# A lower bound from local energies: 7 electrons in 5 orbitals of Cl···H···AlH₂ with H1 1.39 Å from Cl and 1.95 Å from Al

The reacting complex Cl···H···AlH₂, with H1 1.39 Å from Cl and 1.95 Å from Al, in a straight line. It lies in the yz plane. We keep 7 electrons in 5 atom-centred combinations of ROHF/6-31G orbitals of the doublet, and freeze the other 26. They are 1 = s(H1), 2 = sp(Cl→H1), 3 = px(Cl), 4 = py(Cl), 5 = sp(Al). Only the Coulomb integrals (pp|qq) and the larger exchange integrals (pq|pq) are kept, and the mean field of the others is included in h. Off-diagonal elements of h that are smaller than 20 millihartree are dropped.

H = Σ h_pq E_pq + ½ Σ (pq|rs) (E_pq E_rs − δ_qr E_ps), where E_pq = a†_p↑ a_q↑ + a†_p↓ a_q↓. It is defined by these rounded integrals, in units of 5 millihartree, with h_pq = h_qp and (pq|rs) = (qp|rs) = (rs|pq). Any others are zero.
h11 = −519, h22 = −630, h33 = −583, h44 = −583, h55 = −298, h12 = −60, h15 = −41
(11|11) = 171, (11|22) = 82, (11|33) = 64, (11|44) = 64, (11|55) = 66, (22|22) = 121, (22|33) = 99, (22|44) = 99, (22|55) = 40, (33|33) = 104, (33|44) = 93, (33|55) = 36, (44|44) = 104, (44|55) = 36, (55|55) = 76
(23|23) = 8, (24|24) = 8, (34|34) = 6

Proved bounds are rounded outwards, and the gaps between them come from the printed numbers. Means, estimates and other approximate numbers below are rounded one at a time, so a list of them can miss its exact total in the last digit, and one that shows as zero may just be small. The bounds and gains that are used to compare choices come from unrounded coefficients, so a proof with rounded ones can differ from them. Choices that are combined are tuned again together, so their gains do not simply add.

The aim is to bound the lowest energy E with four up and three down electrons from below, using only a guess at the sizes of the ground state's amplitudes.

## A trial state

For an upper bound use a Gutzwiller state ψ. Start from the determinant with these molecular orbitals, given as unnormalized combinations of orbitals 1 to 5:
two electrons in each of (4, 5, 0, 0, 2), (0, 0, 1, 0, 0) and (0, 0, 0, 1, 0)
one up electron in (3, −6, 0, 0, 10)
Expand it in occupations of the original orbitals, and multiply each term by g_p for every doubly occupied p, with g = (0.9, 0.7, 1, 1, 0.7).
Let z1 be the number of electrons in orbital 1 minus one, m1 its up electrons minus its down electrons, and so on. Summing exactly over the determinants of ψ gives, after rounding,
⟨z⟩ ≈ (−0.10, 0.23, 1.00, 1.00, −0.14)
⟨z²⟩ ≈ (0.43, 0.40, 1.00, 1.00, 0.23)
The off-diagonal elements of h contribute −139.33 to its energy and the rest of H −2221.89, both rounded up, so E ≤ −2361.22.

## One square for each pair of determinants

Choose any positive number u_I for each determinant I. If H connects I and J by the element t, take the vector v = u_J |I⟩ ± u_I |J⟩, with the sign of t. The nonnegative operator |t| v v†/(u_I u_J) has that same element, and has |t| u_J/u_I and |t| u_I/u_J on its diagonal. Subtracting one of these for every such pair leaves a diagonal operator, with the values
e_I = H_II − Σ_J |H_IJ| u_J/u_I, summed over J ≠ I.
So E is at least the lowest of these local energies, which is Barta's inequality. The off-diagonal elements of H are the h_pq, for an electron that moves between p and q, and the exchange integrals (pq|pq), for two opposite spins that change places or a pair that moves. Measure the local energies from −2243, the lowest H_II, and write a determinant by what each orbital holds.

Taking every u = 1 gives Gershgorin's bound.

The lowest local energies are those of these determinants, and of any with the same sum:
|↓↑22↑⟩: 0 − 2·60 − 2·41 = −202
|↑22↑↓⟩: 2 − 2·41 − 60 = −140
|022↑2⟩: 65 − 2·60 − 2·41 = −137
So E ≥ −2243 − 202 = −2445. The mean local energy, weighted by u², is about −1.86.
That mean is the energy of u itself when the signs are ignored, so no choice of u can give a bound above it.

## Improving the guess

Raising u for a determinant raises its own local energy and lowers its neighbours'. So u should grow where the local energy is lowest. Take u to be a product of factors g^f, like a Jastrow factor, where each f is a simple function of the occupations. These are the families to try:
- each orbital's charge: z1, z2, z3, z4, z5
- Gutzwiller factors: z1², z2², z3², z4², z5²
- each orbital's spin: m1, m2, m3, m4, m5
- spins across the strong hops: m1 m2, m1 m5
- charges across the strong hops: z1 z2, z1 z5
- both ends of a strong hop charged: z1² z2², z1² z5²
- other pairs of charges: z1 z3, z1 z4, z2 z3, z2 z4, z3 z4
- other coupled spins: m2 m3, m2 m4, m3 m4
A family is promising if it accounts for much of the variation in the local energy. So each round shows the share of its variance, weighted by u², that a least-squares fit gains from the family. But the bound depends only on the lowest local energies, so a family helps only if it tells those determinants from their neighbours. The last column is the lowest local energy with that family added, when all the g are tuned to make it highest (computed, not proved). We take the best by that column, for up to four rounds. After each choice we tune the g with a preference for values near 1, round them, and then adjust them in steps of 0.01 to raise the bound. That preference, as well as the rounding, can leave the bound below the value in the table.

## Round 1

| family | share of the variance | lowest local energy |
| --- | --- | --- |
| each orbital's charge | 81% | −202.0 |
| Gutzwiller factors | 42% | −172.1 |
| each orbital's spin | 2% | −165.9 |
| spins across the strong hops | 15% | −158.9 |
| charges across the strong hops | 65% | −180.2 |
| both ends of a strong hop charged | 24% | −180.2 |
| other pairs of charges | 49% | −202.0 |
| other coupled spins | 4% | −202.0 |

Take spins across the strong hops. Tuning, rounding and adjusting the g gives
u = 1.02^(m1 m2) · 0.77^(m1 m5)

The lowest local energies are those of these determinants, and of any with the same sum, where the ratios are shown rounded:
|↑↓22↑⟩: 0 − 120·1.3247 ≈ −158.96
|↓↑22↑⟩: 0 − 202·0.7854 ≈ −158.65
|022↑2⟩: 65 − 120·0.9804 − 82·1.2987 ≈ −159.14
So E ≥ −2243 − 159.15 = −2402.15. The mean local energy, weighted by u², is about −8.77.

## Round 2

| family | share of the variance | lowest local energy |
| --- | --- | --- |
| each orbital's charge | 70% | −141.7 |
| Gutzwiller factors | 24% | −141.4 |
| each orbital's spin | 6% | −151.2 |
| charges across the strong hops | 67% | −131.3 |
| both ends of a strong hop charged | 14% | −137.0 |
| other pairs of charges | 42% | −149.4 |
| other coupled spins | 2% | −158.9 |

Take charges across the strong hops. Tuning, rounding and adjusting the g gives
u = 0.55^(m1 m2) · 0.84^(m1 m5) · 0.6^(z1 z2) · 0.96^(z1 z5)

The lowest local energies are those of these determinants, and of any with the same sum, where the ratios are shown rounded:
|↓↑22↑⟩: 0 − 120·0.77000 − 82·0.48125 ≈ −131.86
|↑↓22↑⟩: 0 − 120·1.09127 ≈ −130.95
|0222↑⟩: 26 − 60·1.299 − 60·0.916 − 41·0.600 ≈ −131.50
So E ≥ −2243 − 131.87 = −2374.87. The mean local energy, weighted by u², is about −36.49.

## Round 3

| family | share of the variance | lowest local energy |
| --- | --- | --- |
| each orbital's charge | 23% | −124.5 |
| Gutzwiller factors | 24% | −131.2 |
| each orbital's spin | 6% | −131.3 |
| both ends of a strong hop charged | 13% | −131.3 |
| other pairs of charges | 17% | −124.6 |
| other coupled spins | 1% | −131.3 |

Take each orbital's charge. Tuning, rounding and adjusting the g gives
u = 0.58^(m1 m2) · 0.81^(m1 m5) · 0.71^(z1 z2) · 0.94^(z1 z5) · 0.84^(z1) · 1.09^(z2) · 1.26^(z3) · 1.26^(z4) · 0.69^(z5)

The lowest local energies are those of these determinants, and of any with the same sum, where the ratios are shown rounded:
|↑↓22↑⟩: 0 − 60·1.3087 − 60·0.7772 ≈ −125.15
|0222↑⟩: 26 − 60·1.16466 − 60·0.76413 − 41·0.86435 ≈ −125.17
|2↑220⟩: 38 − 60·1.2198 − 41·1.6436 − 41·0.5529 ≈ −125.24
So E ≥ −2243 − 125.25 = −2368.25. The mean local energy, weighted by u², is about −81.25.

## Round 4

| family | share of the variance | lowest local energy |
| --- | --- | --- |
| Gutzwiller factors | 13% | −118.7 |
| each orbital's spin | 3% | −124.5 |
| both ends of a strong hop charged | 6% | −124.5 |
| other pairs of charges | 8% | −124.5 |
| other coupled spins | 0% | −124.5 |

Take Gutzwiller factors. Tuning, rounding and adjusting the g gives
u = 0.56^(m1 m2) · 0.83^(m1 m5) · 0.56^(z1 z2) · 0.92^(z1 z5) · 0.81^(z1) · 1.06^(z2) · 1.36^(z3) · 1.36^(z4) · 0.63^(z5) · 0.97^(z1²) · 0.82^(z2²) · 0.9^(z5²)

The lowest local energies are those of these determinants, and of any with the same sum, where the ratios are shown rounded:
|↓↑22↑⟩: 0 − 60·0.8639 − 60·0.5045 − 41·0.5671 − 41·0.3430 ≈ −119.42
|↑↓22↑⟩: 0 − 60·1.2541 − 60·0.7323 ≈ −119.18
|↑2220⟩: 1 − 41·1.49691 − 60·0.98254 ≈ −119.33
So E ≥ −2243 − 119.42 = −2362.42. The mean local energy, weighted by u², is about −93.19.

## Where the slack is

The bound is about 1.20 below the upper bound. In ψ the squares account for 0.38 of that, and local energies above the lowest for 0.81. Rounding accounts for the remaining 0.01. A perfect u would give about −2361.36 (computed, not proved), which is the lowest energy if every off-diagonal element of H is made negative. That is E itself, to these digits, so the fermions' signs cost nothing here.

## Result

So −2362.42 ≤ E ≤ −2361.22 is proved for this Hamiltonian. The window is 1.20 wide (about 6.0 millihartree). Diagonalizing in floating point gives E ≈ −2361.36, which isn't part of the proof.

# The same method for 7 electrons in 5 orbitals of Cl···H···AlH₂ with H1 1.51 Å from Cl and 1.78 Å from Al

The reacting complex Cl···H···AlH₂, with H1 1.51 Å from Cl and 1.78 Å from Al, in a straight line. It lies in the yz plane. We keep 7 electrons in 5 atom-centred combinations of ROHF/6-31G orbitals of the doublet, and freeze the other 26. They are 1 = s(H1), 2 = pz(Cl), 3 = sp(Al), 4 = px(Cl), 5 = py(Cl). Only the Coulomb integrals (pp|qq) and the larger exchange integrals (pq|pq) are kept, and the mean field of the others is included in h. Off-diagonal elements of h that are smaller than 20 millihartree are dropped.

H = Σ h_pq E_pq + ½ Σ (pq|rs) (E_pq E_rs − δ_qr E_ps), where E_pq = a†_p↑ a_q↑ + a†_p↓ a_q↓. It is defined by these rounded integrals, in units of 5 millihartree, with h_pq = h_qp and (pq|rs) = (qp|rs) = (rs|pq). Any others are zero.
h11 = −502, h22 = −611, h33 = −298, h44 = −579, h55 = −579, h12 = 48, h13 = −46
(11|11) = 170, (11|22) = 75, (11|33) = 70, (11|44) = 61, (11|55) = 61, (22|22) = 114, (22|33) = 40, (22|44) = 97, (22|55) = 97, (33|33) = 76, (33|44) = 36, (33|55) = 36, (44|44) = 104, (44|55) = 92, (55|55) = 104
(24|24) = 7, (25|25) = 7, (45|45) = 6

The aim is to bound the lowest energy E with four up and three down electrons from below, using only a guess at the sizes of the ground state's amplitudes.

## A trial state

For an upper bound use a Gutzwiller state ψ. Start from the determinant with these molecular orbitals, given as unnormalized combinations of orbitals 1 to 5:
two electrons in each of (−9, 10, −5, 0, 0), (0, 0, 0, 1, 0) and (0, 0, 0, 0, 1)
one up electron in (5, 9, 10, 0, 0)
Expand it in occupations of the original orbitals, and multiply each term by g_p for every doubly occupied p, with g = (0.8, 0.7, 0.7, 1, 1).
Summing exactly over the determinants of ψ gives, after rounding,
⟨z⟩ ≈ (−0.03, 0.27, −0.24, 1.00, 1.00)
⟨z²⟩ ≈ (0.41, 0.37, 0.35, 1.00, 1.00)
The off-diagonal elements of h contribute −124.83 to its energy and the rest of H −2198.35, both rounded up, so E ≤ −2323.18.

## One square for each pair of determinants

The off-diagonal elements of H are the h_pq, for an electron that moves between p and q, and the exchange integrals (pq|pq), for two opposite spins that change places or a pair that moves. Measure the local energies from −2220, the lowest H_II, and write a determinant by what each orbital holds.

Taking every u = 1 gives Gershgorin's bound.

The lowest local energies are those of these determinants, and of any with the same sum:
|↓↑↑22⟩: 4 − 2·48 − 2·46 = −184
|↑2↓2↑⟩: 9 − 2·46 − 48 = −131
|0222↑⟩: 74 − 2·48 − 2·46 = −114
So E ≥ −2220 − 184 = −2404. The mean local energy, weighted by u², is about 16.14.

## Improving the guess

Take u to be a product of factors g^f, like a Jastrow factor, where each f is a simple function of the occupations. These are the families to try:
- each orbital's charge: z1, z2, z3, z4, z5
- Gutzwiller factors: z1², z2², z3², z4², z5²
- each orbital's spin: m1, m2, m3, m4, m5
- spins across the strong hops: m1 m2, m1 m3
- charges across the strong hops: z1 z2, z1 z3
- both ends of a strong hop charged: z1² z2², z1² z3²
- other pairs of charges: z1 z4, z1 z5, z2 z4, z2 z5, z4 z5
- other coupled spins: m2 m4, m2 m5, m4 m5
The last column is the lowest local energy with that family added, when all the g are tuned to make it highest (computed, not proved).

## Round 1

| family | share of the variance | lowest local energy |
| --- | --- | --- |
| each orbital's charge | 83% | −184.0 |
| Gutzwiller factors | 41% | −152.2 |
| each orbital's spin | 1% | −153.4 |
| spins across the strong hops | 13% | −140.4 |
| charges across the strong hops | 67% | −163.3 |
| both ends of a strong hop charged | 24% | −163.3 |
| other pairs of charges | 51% | −184.0 |
| other coupled spins | 4% | −184.0 |

Take spins across the strong hops. Tuning, rounding and adjusting the g gives
u = 0.89^(m1 m2) · 0.86^(m1 m3)

The lowest local energies are those of these determinants, and of any with the same sum, where the ratios are shown rounded:
|↓↑↑22⟩: 4 − 188·0.7654 ≈ −139.90
|02↑22⟩: 34 − 48·1.3065 − 48·0.9663 − 46·1.0000 ≈ −121.09
|0222↑⟩: 74 − 96·1.1236 − 92·1.1628 ≈ −140.84
So E ≥ −2220 − 140.85 = −2360.85. The mean local energy, weighted by u², is about 9.44.

## Round 2

| family | share of the variance | lowest local energy |
| --- | --- | --- |
| each orbital's charge | 74% | −126.4 |
| Gutzwiller factors | 27% | −122.9 |
| each orbital's spin | 6% | −132.1 |
| charges across the strong hops | 69% | −115.7 |
| both ends of a strong hop charged | 15% | −117.5 |
| other pairs of charges | 45% | −132.2 |
| other coupled spins | 2% | −140.4 |

Take charges across the strong hops. Tuning, rounding and adjusting the g gives
u = 0.72^(m1 m2) · 0.72^(m1 m3) · 0.8^(z1 z2) · 0.82^(z1 z3)

The lowest local energies are those of these determinants, and of any with the same sum, where the ratios are shown rounded:
|↑2022⟩: 0 − 48·1.2195 − 46·1.2500 ≈ −116.04
|↓↑↑22⟩: 4 − 96·0.648000 − 92·0.632195 ≈ −116.37
|↑↓↑22⟩: 4 − 96·1.25 ≈ −116.00
So E ≥ −2220 − 116.37 = −2336.37. The mean local energy, weighted by u², is about −23.04.

## Round 3

| family | share of the variance | lowest local energy |
| --- | --- | --- |
| each orbital's charge | 21% | −110.2 |
| Gutzwiller factors | 21% | −115.2 |
| each orbital's spin | 4% | −115.7 |
| both ends of a strong hop charged | 12% | −115.7 |
| other pairs of charges | 14% | −110.3 |
| other coupled spins | 0% | −115.7 |

Take each orbital's charge. Tuning, rounding and adjusting the g gives
u = 0.71^(m1 m2) · 0.7^(m1 m3) · 0.88^(z1 z2) · 0.81^(z1 z3) · 0.93^(z1) · 1.23^(z2) · 0.78^(z3) · 1.05^(z4) · 1.05^(z5)

The lowest local energies are those of these determinants, and of any with the same sum, where the ratios are shown rounded:
|↑↓↑22⟩: 4 − 48·1.5244 − 48·0.8715 ≈ −111.00
|2↑022⟩: 35 − 46·1.3669 − 48·1.0713 − 46·0.6891 ≈ −111.00
|0222↑⟩: 74 − 92·1.2141 − 96·0.7591 ≈ −110.57
So E ≥ −2220 − 111.01 = −2331.01. The mean local energy, weighted by u², is about −45.99.

## Round 4

| family | share of the variance | lowest local energy |
| --- | --- | --- |
| Gutzwiller factors | 8% | −103.7 |
| each orbital's spin | 2% | −110.1 |
| both ends of a strong hop charged | 5% | −110.2 |
| other pairs of charges | 5% | −110.1 |
| other coupled spins | 0% | −110.2 |

Take Gutzwiller factors. Tuning, rounding and adjusting the g gives
u = 0.71^(m1 m2) · 0.71^(m1 m3) · 0.66^(z1 z2) · 0.86^(z1 z3) · 0.81^(z1) · 1.12^(z2) · 0.62^(z3) · 1.32^(z4) · 1.32^(z5) · 0.96^(z1²) · 0.74^(z2²)

The lowest local energies are those of these determinants, and of any with the same sum, where the ratios are shown rounded:
|↑↓↑22⟩: 4 − 48·1.4883 − 48·0.7784 ≈ −104.80
|0↑222⟩: 79 − 46·2.3217 − 46·1.1704 − 48·0.4794 ≈ −104.65
|20↑22⟩: 108 − 48·2.548 − 48·1.285 − 46·0.526 − 14·0.314 ≈ −104.58
So E ≥ −2220 − 104.81 = −2324.81. The mean local energy, weighted by u², is about −75.64.

## Where the slack is

The bound is about 1.63 below the upper bound. In ψ the squares account for 0.45 of that, and local energies above the lowest for 1.17. Rounding accounts for the remaining 0.01. A perfect u would give about −2323.35 (computed, not proved), which is the lowest energy if every off-diagonal element of H is made negative. That is E itself, to these digits, so the fermions' signs cost nothing here.

## Result

So −2324.81 ≤ E ≤ −2323.18 is proved for this Hamiltonian. The window is 1.63 wide (about 8.1 millihartree). Diagonalizing in floating point gives E ≈ −2323.35, which isn't part of the proof.

# The same method for 7 electrons in 5 orbitals of Cl···H···AlH₂ with H1 2.57 Å from Cl and 1.56 Å from Al

The reacting complex Cl···H···AlH₂, with H1 2.57 Å from Cl and 1.56 Å from Al, in a straight line. It lies in the yz plane. We keep 7 electrons in 5 atom-centred combinations of ROHF/6-31G orbitals of the doublet, and freeze the other 26. They are 1 = s(H1), 2 = sp(Al→H1), 3 = px(Cl), 4 = py(Cl), 5 = pz(Cl). Only the Coulomb integrals (pp|qq) and the larger exchange integrals (pq|pq) are kept, and the mean field of the others is included in h. Off-diagonal elements of h that are smaller than 20 millihartree are dropped.

H = Σ h_pq E_pq + ½ Σ (pq|rs) (E_pq E_rs − δ_qr E_ps), where E_pq = a†_p↑ a_q↑ + a†_p↓ a_q↓. It is defined by these rounded integrals, in units of 5 millihartree, with h_pq = h_qp and (pq|rs) = (qp|rs) = (rs|pq). Any others are zero.
h11 = −382, h22 = −251, h33 = −548, h44 = −548, h55 = −558, h12 = −52, h15 = 9
(11|11) = 159, (11|22) = 71, (11|33) = 40, (11|44) = 40, (11|55) = 44, (22|22) = 75, (22|33) = 28, (22|44) = 28, (22|55) = 29, (33|33) = 106, (33|44) = 94, (33|55) = 96, (44|44) = 106, (44|55) = 96, (55|55) = 109
(34|34) = 6, (35|35) = 6, (45|45) = 6

The aim is to bound the lowest energy E with four up and three down electrons from below, using only a guess at the sizes of the ground state's amplitudes.

## A trial state

For an upper bound use a Gutzwiller state ψ. Start from the determinant with these molecular orbitals, given as unnormalized combinations of orbitals 1 to 5:
two electrons in each of (10, 7, 0, 0, −2), (0, 0, 1, 0, 0) and (0, 0, 0, 1, 0)
one up electron in (1, 1, 0, 0, 10)
Expand it in occupations of the original orbitals, and multiply each term by g_p for every doubly occupied p, with g = (0.7, 0.9, 1, 1, 0.8).
Summing exactly over the determinants of ψ gives, after rounding,
⟨z⟩ ≈ (0.16, −0.19, 1.00, 1.00, 0.02)
⟨z²⟩ ≈ (0.41, 0.42, 1.00, 1.00, 0.02)
The off-diagonal elements of h contribute −100.958 to its energy and the rest of H −2004.402, both rounded up, so E ≤ −2105.36.

## One square for each pair of determinants

The off-diagonal elements of H are the h_pq, for an electron that moves between p and q, and the exchange integrals (pq|pq), for two opposite spins that change places or a pair that moves. Measure the local energies from −2019, the lowest H_II, and write a determinant by what each orbital holds.

Taking every u = 1 gives Gershgorin's bound.

The lowest local energies are those of these determinants, and of any with the same sum:
|↓↑22↑⟩: 0 − 2·52 − 2·9 = −122
|↑↓22↑⟩: 0 − 2·52 = −104
|↑↓2↑2⟩: 2 − 2·52 − 9 = −111
So E ≥ −2019 − 122 = −2141. The mean local energy, weighted by u², is about 54.84.

## Improving the guess

Take u to be a product of factors g^f, like a Jastrow factor, where each f is a simple function of the occupations. These are the families to try:
- each orbital's charge: z1, z2, z3, z4, z5
- Gutzwiller factors: z1², z2², z3², z4², z5²
- each orbital's spin: m1, m2, m3, m4, m5
- spins across the strong hops: m1 m2
- charges across the strong hops: z1 z2
- both ends of a strong hop charged: z1² z2²
- other pairs of charges: z1 z3, z1 z5, z3 z4, z3 z5, z4 z5
- other coupled spins: m1 m5, m3 m4, m3 m5, m4 m5
The last column is the lowest local energy with that family added, when all the g are tuned to make it highest (computed, not proved).

## Round 1

| family | share of the variance | lowest local energy |
| --- | --- | --- |
| each orbital's charge | 80% | −122.0 |
| Gutzwiller factors | 41% | −102.4 |
| each orbital's spin | 1% | −115.7 |
| spins across the strong hops | 9% | −107.3 |
| charges across the strong hops | 70% | −109.1 |
| both ends of a strong hop charged | 26% | −109.1 |
| other pairs of charges | 46% | −116.7 |
| other coupled spins | 3% | −112.6 |

Take Gutzwiller factors. Tuning, rounding and adjusting the g gives
u = 0.64^(z1²) · 1.43^(z2²) · 0.63^(z5²)

The lowest local energies are those of these determinants, and of any with the same sum, where the ratios are shown rounded:
|↓↑22↑⟩: 0 − 104·0.9152 − 18·0.4032 ≈ −102.44
|↑↓2↑2⟩: 2 − 104·0.9152 − 9·1.0159 ≈ −102.32
|2022↑⟩: 20 − 104·1.09266 − 9·0.98438 ≈ −102.50
So E ≥ −2019 − 102.5 = −2121.5. The mean local energy, weighted by u², is about 63.40.

## Round 2

| family | share of the variance | lowest local energy |
| --- | --- | --- |
| each orbital's charge | 39% | −95.7 |
| each orbital's spin | 1% | −101.7 |
| spins across the strong hops | 1% | −97.9 |
| charges across the strong hops | 51% | −97.9 |
| both ends of a strong hop charged | 2% | −96.9 |
| other pairs of charges | 20% | −97.4 |
| other coupled spins | 0% | −102.4 |

Take each orbital's charge. Tuning, rounding and adjusting the g gives
u = 0.97^(z1²) · 0.86^(z2²) · 0.37^(z5²) · 0.8^(z1) · 0.69^(z2) · 1.78^(z5)

The lowest local energies are those of these determinants, and of any with the same sum, where the ratios are shown rounded:
|↓↑22↑⟩: 0 − 52·0.9672 − 52·0.7195 − 9·0.7986 − 9·0.1613 ≈ −96.35
|↑↓2↑2⟩: 2 − 52·0.9672 − 52·0.7195 − 9·1.1783 ≈ −96.31
|022↑2⟩: 71 − 104·1.3899 − 18·1.2523 ≈ −96.09
So E ≥ −2019 − 96.35 = −2115.35. The mean local energy, weighted by u², is about 7.22.

## Round 3

| family | share of the variance | lowest local energy |
| --- | --- | --- |
| each orbital's spin | 4% | −94.1 |
| spins across the strong hops | 5% | −90.4 |
| charges across the strong hops | 21% | −90.6 |
| both ends of a strong hop charged | 0% | −88.1 |
| other pairs of charges | 21% | −89.3 |
| other coupled spins | 1% | −94.1 |

Take both ends of a strong hop charged. Tuning, rounding and adjusting the g gives
u = 0.42^(z1²) · 0.34^(z2²) · 0.44^(z5²) · 0.91^(z1) · 0.77^(z2) · 1.02^(z3) · 1.02^(z4) · 1.39^(z5) · 5.74^(z1² z2²)

The lowest local energies are those of these determinants, and of any with the same sum, where the ratios are shown rounded:
|↓↑22↑⟩: 0 − 52·0.9687 − 52·0.6936 − 9·0.2823 − 9·0.1210 ≈ −90.07
|↑↓2↑2⟩: 2 − 52·0.9687 − 52·0.6936 − 9·0.6249 ≈ −90.06
|022↑2⟩: 71 − 104·1.4418 − 18·0.6172 ≈ −90.06
So E ≥ −2019 − 90.07 = −2109.07. The mean local energy, weighted by u², is about 8.95.

## Round 4

| family | share of the variance | lowest local energy |
| --- | --- | --- |
| each orbital's spin | 3% | −87.2 |
| spins across the strong hops | 4% | −87.3 |
| charges across the strong hops | 4% | −88.0 |
| other pairs of charges | 4% | −87.8 |
| other coupled spins | 0% | −87.3 |

Take each orbital's spin. Tuning, rounding and adjusting the g gives
u = 0.36^(z1²) · 0.43^(z2²) · 0.99^(z5²) · 0.87^(z1) · 0.72^(z2) · 1.61^(z5) · 5.28^(z1² z2²) · 0.78^(m1) · 0.79^(m2) · 1.64^(m5)

The lowest local energies are those of these determinants, and of any with the same sum, where the ratios are shown rounded:
|↑↓2↑2⟩: 2 − 52·1.0003 − 52·0.6851 − 9·0.4132 ≈ −89.36
|2022↑⟩: 20 − 52·1.0255 − 52·0.9997 − 9·0.4584 ≈ −89.44
|022↑2⟩: 71 − 52·1.497 − 52·1.460 − 9·0.604 − 9·0.137 ≈ −89.43
So E ≥ −2019 − 89.44 = −2108.44. The mean local energy, weighted by u², is about −19.96.

## Where the slack is

The bound is about 3.08 below the upper bound. In ψ the squares account for 0.82 of that, and local energies above the lowest for 2.26. A perfect u would give about −2105.53 (computed, not proved), which is the lowest energy if every off-diagonal element of H is made negative. That is E itself, to these digits, so the fermions' signs cost nothing here.

## Result

So −2108.44 ≤ E ≤ −2105.36 is proved for this Hamiltonian. The window is 3.08 wide (about 15 millihartree). Diagonalizing in floating point gives E ≈ −2105.53, which isn't part of the proof.